Do 4sσ and 5gσ cross in NLi⁹⁺?

An electron in ℝ³ has H = −½Δ − 7/r_A − 3/r_B in atomic units, with A and B fixed R apart. In ξ = (r_A+r_B)/R and η = (r_B−r_A)/R, the level 4sσ has axial angular momentum m = 0, 3 nodes in ξ and no node in η, and 5gσ has m = 0, no node in ξ and 4 nodes in η (the names are those of the united atom). Are their energies E(R) ever equal?

Bounds are rounded outwards (lower ones down, upper ones up). The column "apart by at least" and the percentage come from the printed bounds.

4sσ starts from charge 10's 4s as −25/8 + (175/8)R². At large R, 4sσ becomes A's n = 4 parabolic state with n₁ = 3, n₂ = 0, at −49/32. There it is about −49/32 − 3/R + 54/(7R²).
5gσ starts from charge 10's 5g as −2 − (8/165)R². 1sσ, 2pσ, 3dσ, 4fσ and 5gσ never cross, so at large R they end at −49/2 (n = 1 on A), −49/8 (n = 2 on A), −9/2 (n = 1 on B), −49/18 (n = 3 on A) and −49/32 (n = 4 on A), 5gσ with parabolic numbers n₁ = 0, n₂ = 3. There it is about −49/32 − 3/R − 54/(7R²).
These series put 4sσ lower at small R and 5gσ lower at large R.

With E = −2p²/R², 2r_Ar_B(H−E) is the sum of X = −∂(ξ²−1)∂ + p²(ξ²−1) − 10Rξ on ξ > 1 and Y = −∂(1−η²)∂ + p²(1−η²) − 4Rη on |η| < 1. 4sσ pairs X's fourth eigenvalue α with Y's lowest β, and 5gσ the lowest with the fifth. As α + β grows with p and vanishes at the level, a level is above a trial energy exactly when its α + β > 0 there. On Laguerre and Legendre series, X and Y are diagonal plus a sum of squares. Dropping the squares beyond a cut gives exact floors under α and β, and zeroing the coefficients beyond it gives ceilings.
At R = 1.5 and p = 1.58, 4sσ has α ≤ 1.1 and β ≤ −2.0, so α + β ≤ −0.9; 5gσ has α ≥ −20.8 and β ≥ 21.4, so α + β ≥ 0.6. So 4sσ < −2(1.58/1.5)² < 5gσ.
At R = 2.5 and p = 2.7, 4sσ has α ≥ 6 and β ≥ −4, so α + β ≥ 2; 5gσ has α ≤ −25.4 and β ≤ 24.3, so α + β ≤ −1.1. So 5gσ < −2(2.7/2.5)² < 4sσ.
Hence they cross between 1.5 and 2.5. At 2.5, cuts at N Laguerre and L Legendre terms give:
N | L | 5gσ | 4sσ | apart by at least | time
5 | 6 | [−2.90, −2.43] | [−2.15, −2.13] | 0.28 | 20 ms
5 | 8 | [−2.546, −2.528] | [−2.140, −2.139] | 0.388 | 20 ms

Bisecting [1.5, 2.5], with cuts that enclose each level to 1/30 of their difference before rounding:
R | 4sσ | 5gσ | lower | N, L (each the larger of the two levels')
2 | [−2.215, −2.213] | [−2.282, −2.281] | 5gσ | 5, 9
1.8 | [−2.250, −2.249] | [−2.211, −2.209] | 4sσ | 5, 9
1.9 | [−2.232, −2.231] | [−2.244, −2.243] | 5gσ | 6, 9
1.85 | [−2.241, −2.240] | [−2.227, −2.225] | 4sσ | 5, 9
1.88 | [−2.2349, −2.2348] | [−2.2363, −2.2362] | 5gσ | 6, 10
1.86 | [−2.2387, −2.2384] | [−2.2295, −2.2293] | 4sσ | 6, 9
1.87 | [−2.2367, −2.2366] | [−2.2329, −2.2327] | 4sσ | 6, 9
1.875 | [−2.2358, −2.2357] | [−2.2346, −2.2345] | 4sσ | 6, 10
A crossing lies in [1.875, 1.88], a range of 0.27%. The product RE falls as R grows, by the virial theorem, so the energy there is between 1.88×(−2.2349)/1.875 ≥ −2.241 and 1.875×(−2.2357)/1.88 ≤ −2.229, using long cuts for 4sσ's floor at 1.88 and its ceiling at 1.875.

There, uncertified, 4sσ has kinetic energy 1.90, ⟨ξ⟩ = 2.41 and ⟨η⟩ = 0.80 in its eigenfunctions of X and Y, and 5gσ has 2.89, 2.07 and −0.09, so the slopes differ by 0.99/1.88 ≈ 0.53. Both have m = 0, yet the non-crossing rule fails, because α is a further conserved quantity: about 2.75 for 4sσ and −22.3 for 5gσ.

Since RE falls, on a stretch [x, y] the difference 4sσ − 5gσ is at least (y × 4sσ's floor at y − x × 5gσ's ceiling at x)/y:
on [3.5, 5], (3.5×2.93 − 5×1.94)/5 ≥ 0.111;
on [2.8, 3.5], (2.8×2.69 − 3.5×2.04)/3.5 ≥ 0.112;
on [2.5, 2.8], (2.5×2.53 − 2.8×2.11)/2.8 ≥ 0.148.
That excludes a crossing from 2.5 to 5.